One electron on the bare nuclei of C₃H₅FO (SMILES OC/C=C\F)

The 10 nuclei of C₃H₅FO are fixed by this idealized Z-matrix, in bohr and degrees:
O1
C2 O1 2.7
C3 C2 2.8 O1 108
C4 C3 2.5 C2 124 O1 120
F5 C4 2.55 C3 122 C2 0
H6 O1 1.85 C2 107 C3 −65
H7 C2 2.05 O1 109 H6 60
H8 C2 2.05 O1 108 H6 175
H9 C3 2.05 C2 117 O1 −60
H10 C4 2.05 C3 127 C2 180
One nonrelativistic electron in ℝ³ has H = −½Δ − Σ Zᵢ/rᵢ in atomic units. We enclose the deepest levels of this ion, C₃H₅FO³⁹⁺.

Bounds are rounded outwards (lower ones down, upper ones up). Percentages come from the printed numbers.

Near a nucleus Z, the other 9 attract by Φ + U₁ + U₂ + …, where the multipole Uₗ has the angular mean square (Mₗrˡ)²/(2l+1), so M₁ is the field. Its 1s level should be near e = −Z²/2 − Φ. Distances are shown rounded, but all sums use them unrounded.
O1: Φ = 6/2.7 + 6/4.45 + 6/6.44 + 9/7.30 + 1/1.85 + 1/3.89 + 1/3.86 + 1/5.11 + 1/8.19 ≈ 7.110, so e ≈ −39.110. The fields, 0.82 from C2, 0.30 from C3, 0.29 from H6, 0.17 from F5 and 5 more, combine to M₁ = 1.49; M₂ = 0.347 and M₃ = 0.168.
C2: Φ = 8/2.7 + 6/2.8 + 6/4.68 + 9/5.42 + 1/3.69 + 2×1/2.05 + 1/4.15 + 1/6.61 ≈ 9.686, so e ≈ −27.686. The fields, 1.1 from O1, 0.77 from C3, 0.31 from F5, 0.27 from C4 and 5 more, combine to M₁ = 1.08; M₂ = 0.311 and M₃ = 0.285.
C3: Φ = 8/4.45 + 6/2.8 + 6/2.5 + 9/4.42 + 1/4.81 + 1/4.10 + 1/4.02 + 1/2.05 + 1/4.08 ≈ 9.812, so e ≈ −27.812. The fields, 0.96 from C4, 0.77 from C2, 0.46 from F5, 0.40 from O1 and 5 more, combine to M₁ = 1.11; M₂ = 0.552 and M₃ = 0.262.
C4: Φ = 8/6.44 + 6/4.68 + 6/2.5 + 9/2.55 + 1/6.25 + 1/5.05 + 1/6.04 + 1/3.93 + 1/2.05 ≈ 9.718, so e ≈ −27.718. The fields, 1.4 from F5, 0.96 from C3, 0.27 from C2, 0.24 from H10 and 5 more, combine to M₁ = 1.36; M₂ = 0.651 and M₃ = 0.343.
F5: Φ = 8/7.30 + 6/5.42 + 6/4.42 + 6/2.55 + 1/6.87 + 1/4.75 + 1/6.86 + 1/6.25 + 1/3.80 ≈ 6.840, so e ≈ −47.340. The fields, 0.92 from C4, 0.31 from C3, 0.20 from C2, 0.15 from O1 and 5 more, combine to M₁ = 1.56; M₂ = 0.424 and M₃ = 0.146.

Cutting space into disjoint balls and their exterior, with Neumann conditions, lowers every level. For a nucleus alone in a ball of radius d, the slopes of hydrogen's regular s and p solutions at Zd give floors, in units of Z²: F (d = 1.2) has its first two levels above −0.501×81 and −0.136×81; O (d = 1.1) has its first two levels above −0.501×64 and −0.151×64; C (d = 0.9) has its first two levels above −0.504×36 and −0.183×36; H (d = 0.6) has no level under −2.557. In F5's ball the others attract by at most Σ Z/(distance − 1.2) ≈ 8/6.10 + 6/4.22 + 6/3.22 + 6/1.35 + 1/5.67 + 1/3.55 + 1/5.66 + 1/5.05 + 1/2.60, which rounds up to 10.3. The exterior's potential is harmonic, so it is lowest on some ball's surface. For each ball, here are that attraction, the floors under its first two levels, and the floor under the potential on its surface.
ball | others | first | second | surface
O1 | 10.6 | −42.7 | −20.3 | −17.9
C2, C3 | 13.8 | −32.0 | −20.4 | −20.5
C4 | 14.1 | −32.3 | −20.7 | −20.8
F5 | 10.3 | −50.9 | −21.4 | −17.8
H6 (the worst H) | 13.1 | −15.7 | – | −14.8
So at most 5 levels lie under ρ = −21.4, set by F5's second level, and the ground energy is at least −50.9, against −800 for the united atom.

With that count, Temple's lower bound lies about σ²/(−21.4 − e) under the energy of a trial function with variance σ². A plain 1s has σ² ≈ M₁²/Z² + 9M₂²/2Z⁴ + 45M₃²/Z⁶. The factor 1 + Σ Uₗ(1/(lZ²) + r/((l+1)Z)), over l ≤ L, cancels those multipoles and gains about 9M₁²/4Z⁴ + 15M₂²/2Z⁶ + 525M₃²/8Z⁸.
O1: σ² ≈ 1.49²/64 + 0.347²/910 + 0.168²/5825 ≈ 0.035, and with every remainder bounded it is at most 0.035, costing 0.035/17.7 = 0.0020. Polarizing gains 0.0012 + 3.4×10⁻⁶ + 1.1×10⁻⁷, and leaves σ² ≤ 0.00019, 1.9×10⁻⁵, 1.3×10⁻⁵ for L = 1, 2, 3.
C2: σ² ≈ 1.08²/36 + 0.311²/288 + 0.285²/1037 ≈ 0.033, and with every remainder bounded it is at most 0.033, costing 0.033/6.29 = 0.0052. Polarizing gains 0.0020 + 1.6×10⁻⁵ + 3.2×10⁻⁶, and leaves σ² ≤ 0.00049, 0.00015, 5.0×10⁻⁵ for L = 1, 2, 3.
C3: σ² ≈ 1.11²/36 + 0.552²/288 + 0.262²/1037 ≈ 0.035, and with every remainder bounded it is at most 0.036, costing 0.036/6.41 = 0.0056. Polarizing gains 0.0021 + 4.9×10⁻⁵ + 2.7×10⁻⁶, and leaves σ² ≤ 0.0013, 0.00015, 5.1×10⁻⁵ for L = 1, 2, 3.
C4: σ² ≈ 1.36²/36 + 0.651²/288 + 0.343²/1037 ≈ 0.053, and with every remainder bounded it is at most 0.054, costing 0.054/6.32 = 0.0085. Polarizing gains 0.0032 + 6.8×10⁻⁵ + 4.6×10⁻⁶, and leaves σ² ≤ 0.0019, 0.00028, 0.00012 for L = 1, 2, 3.
F5: σ² ≈ 1.56²/81 + 0.424²/1458 + 0.146²/11810 ≈ 0.030, and with every remainder bounded it is at most 0.031, costing 0.031/25.9 = 0.0012. Polarizing gains 0.00083 + 2.5×10⁻⁶ + 3.2×10⁻⁸, and leaves σ² ≤ 0.00017, 7.8×10⁻⁶, 5.4×10⁻⁶ for L = 1, 2, 3.

Lehmann's method treats the 5 functions together: if (H−λ)(H−ρ) is negative on the span of m of them, m levels lie between λ and ρ. Terms between sites are bounded by Cauchy–Schwarz. This and Ritz's upper bounds take 0.6 s of interval arithmetic. The table has each level's enclosure without polarization, its widths before rounding as L grows, and the best enclosure.
level | near | L=0 | widths at L=1, 2, 3 | best | width/Φ
1 | F5 | [−47.3410, −47.3397] | 6×10⁻⁶, 3×10⁻⁷, 2×10⁻⁷ | [−47.3406149, −47.3406146] | 4×10⁻⁶%
2 | O1 | [−39.1118, −39.1097] | 1×10⁻⁵, 9×10⁻⁷, 6×10⁻⁷ | [−39.1110140, −39.1110133] | 1×10⁻⁵%
3 | C3 | [−27.8179, −27.8122] | 0.0002, 4×10⁻⁵, 3×10⁻⁵ | [−27.81446, −27.81442] | 0.0004%
4 | C4 | [−27.7267, −27.7181] | 0.0003, 6×10⁻⁵, 3×10⁻⁵ | [−27.72147, −27.72143] | 0.0004%
5 | C2 | [−27.6918, −27.6864] | 8×10⁻⁵, 3×10⁻⁵, 1×10⁻⁵ | [−27.68851, −27.68849] | 0.0002%

The C levels spread over at least 0.125, from C3 up to C2. To more digits C4's e is in [−27.7181688, −27.7181687], so level 4 lies between 0.00326 and 0.00331 below it. The balls' −50.9 was 7.5% too low.